Ground-state conditions on ⟨ZZ⟩ for the transverse-field Ising antiferromagnet on a five-coordinated trigonal net, J = (1, 0.4, 1), h = 5

Spins 1/2 with Pauli matrices X, Y, Z sit on an infinite five-coordinated trigonal net. Its 3D cell has six sites (A1 to A6), and A4(1,1,0) is A4 shifted by (1,1,0) cells. Each cell's 15 bonds form three symmetry classes:
class 1, J₁ = 1: A1–A4, A1–A4(1,1,0), A2–A3, A2–A3(1,0,0), A5–A6, A5–A6(0,1,0) (making chains)
class 2, J₂ = 0.4: A1–A3(1,0,0), A1–A5(1,0,1), A2–A4, A2–A6, A3–A5, A4–A6(0,0,1) (making chains)
class 3, J₃ = 1: A1–A2, A3–A6, A4–A5(0,−1,1) (making dimers)
H = Σ J ZᵢZⱼ − h Σ Xᵢ counts each bond once, with h = 5. Bound z₃, the mean of ⟨ZZ⟩ over the class-3 bonds, from both sides, for every periodic state that has the least energy per site, e.

Bounds and ranges are rounded outwards (lower ends down, upper ends up). Widths and percentages come from the printed numbers.

Let z₁, z₂, z₃ be the means of ⟨ZZ⟩ over each class and x that of ⟨X⟩ over the sites. Then e = z₁ + 0.4 z₂ + 0.5 z₃ − 5x. A ground state is stationary, ⟨[H, O]⟩ = 0 for any local O. It is also stable, ⟨P†[H, P]⟩ ≥ 0, as no local operator P can lower its energy (Bratteli–Kishimoto–Robinson). Both conditions are linear in the state, so they survive averaging over symmetries.

Call A1 site 0 and its neighbours A4, A4(1,1,0), A3(1,0,0), A5(1,0,1), A2 sites 1 to 5. Then
  [H, Z₀]/2i = 5Y₀
  [H, Y₀]/2i = −5Z₀ − X₀Z₁ − X₀Z₂ − 0.4 X₀Z₃ − 0.4 X₀Z₄ − X₀Z₅
For P = aZ₀ + ibY₀, stability reads a²(5x) + 2ab(5) + b²(5x − 2z₁ − 0.8 z₂ − z₃) ≥ 0 for all real a and b. So x > 0 and, since |⟨ZZ⟩| ≤ 1, the determinant gives 5x² + 3.8 x ≥ 5. That alone proves x ≥ 0.689.
Stationarity of Y₀Z₁, with equivalent strings merged, is
  −x + 5⟨Y₀Y₁⟩ − 5z₁ − ⟨X₀Z₁Z₂⟩ − 0.4 ⟨X₀Z₁Z₃⟩ − 0.4 ⟨X₀Z₁Z₄⟩ − ⟨X₀Z₁Z₅⟩ = 0.

Any state bounds e from above. These repeat a unit along the given cell vectors, perhaps with commuting or disjoint gates on top, so that interval arithmetic can evaluate them on the infinite lattice.
optimized unit | repeated by | e ≤
six unentangled spins | (1,0,0) (0,1,0) (0,0,1) | −5 + 10⁻⁶
six spins with 15 commuting gates exp(−iθSᶻSᶻ), one a bond, in local axes | (1,0,0) (0,1,0) (0,0,1) | −5.0764
one 15-site and one 9-site cluster | (1,2,0) (1,0,1) (1,0,−1) | −5.0493
one 16-site and one 8-site cluster joined by three 4-site and four 3-site gates | (2,2,0) (1,0,1) (1,0,−1) | −5.0746

The matrix ⟨P†Q⟩ over any list of operators is positive semidefinite in every state. A ground state averaged over symmetries keeps its energy, so entries can be equated under translations and 6 point operations, and many vanish or coincide by spin symmetries and time reversal. Optimizing over the remaining entries, or moments, is a semidefinite program, whose dual certificate is verified in interval arithmetic. The list is centred on A1, with 1 included, and reach is the sum of an operator's sites' distances from the centre, in bonds. This positivity uses X, Y, Z to reach 2 (57); H's own bond strings to reach 4 (29); other Pauli strings on bonds to reach 2 (64). Stability uses X, Y, Z to reach 1 (18); bond strings to reach 1 (45). The equations come from those short products O of two listed operators whose commutator needs no new moment. Each row minimizes and maximizes z₃, and also e where no trial energy is assumed.
row | constraints | moments | equations | z₃ | width, of the possible 2 | e | seconds for z₃
1 | positivity, and e at most the unentangled state's | 1326 | 0 | −0.265 to 0.090 | 18% | ≥ −5.0781 | 3
2 | positivity, and e at most the best trial state's | 1326 | 0 | −0.116 to −0.063 | 2.7% | ≥ −5.0781 | 3
3 | positivity and stationarity, with no trial state | 1326 | 24 | −0.986 to 0.977 | 98% | −5.0781 to 5.0914 | 3
4 | row 3, and stability for P on one site | 1326 | 24 | −0.111 to −0.062 | 2.5% | −5.0781 to −5.0016 | 3
5 | row 3, and stability for sums of one-site operators | 1326 | 24 | −0.092 to −0.087 | 0.25% | −5.0781 to −5.0741 | 3
6 | row 5, with bond strings in those sums | 1480 | 66 | −0.091 to −0.088 | 0.15% | −5.0781 to −5.0773 | 6
7 | row 6 without stationarity | 1480 | 0 | −0.092 to −0.087 | 0.25% | −5.0781 to −5.0772 | 5
8 | row 6, and e at most the best trial state's | 1480 | 66 | −0.091 to −0.088 | 0.15% | ≥ −5.0781 | 6
9 | row 8 with longer lists | 3332 | 423 | −0.090 to −0.089 | 0.050% | ≥ −5.0780 | 50

A row inherits any bound of a row whose constraints it includes, where that is tighter than its own solve gave. Row 9 takes X, Y, Z to reach 2 (57) for stability. The trial energy alone (row 2) leaves a window of 0.053, stability and stationarity alone (row 6) leave 0.003, and together (row 8) they leave 0.003. With no wavefunction at all, the conditions prove e ≤ −5.0773, which beats every trial state here.

The rows' certificates aren't printed. Row 9 gives the best lower bound on e, and row 6 the best upper one. So −5.0780 ≤ e ≤ −5.0773.
The result is −0.090 ≤ z₃ ≤ −0.089, from row 9. The unentangled state has 0.000, which is ruled out, and the best trial state has −0.087, which is ruled out. Row 8 also bounds other symmetry-averaged means:
mean | proved range
z₁ | −0.097 to −0.094
z₂ | −0.028 to −0.025
x | 0.985 to 0.986
ZZ on A1–A6(0,0,1) (2 steps apart) | −0.002 to 0.009
ZZ on A1–A5(1,0,0) (2 steps apart) | −0.007 to 0.009
ZZ on A1–A4(1,0,0) (3 steps apart) | −0.029 to 0.029

At other fields, row 6 needs no trial state to give:
h | z₃ | e | width of e's range, relative to its lower end
2 | −0.235 to −0.152 | −2.1870 to −2.1664 | 0.94%
3 | −0.146 to −0.133 | −3.1268 to −3.1217 | 0.16%
4 | −0.111 to −0.107 | −4.0966 to −4.0947 | 0.046%
6 | −0.077 to −0.075 | −6.0657 to −6.0652 | 0.0082%
7 | −0.067 to −0.065 | −7.0567 to −7.0563 | 0.0057%
9 | −0.053 to −0.052 | −9.0445 to −9.0443 | 0.0022%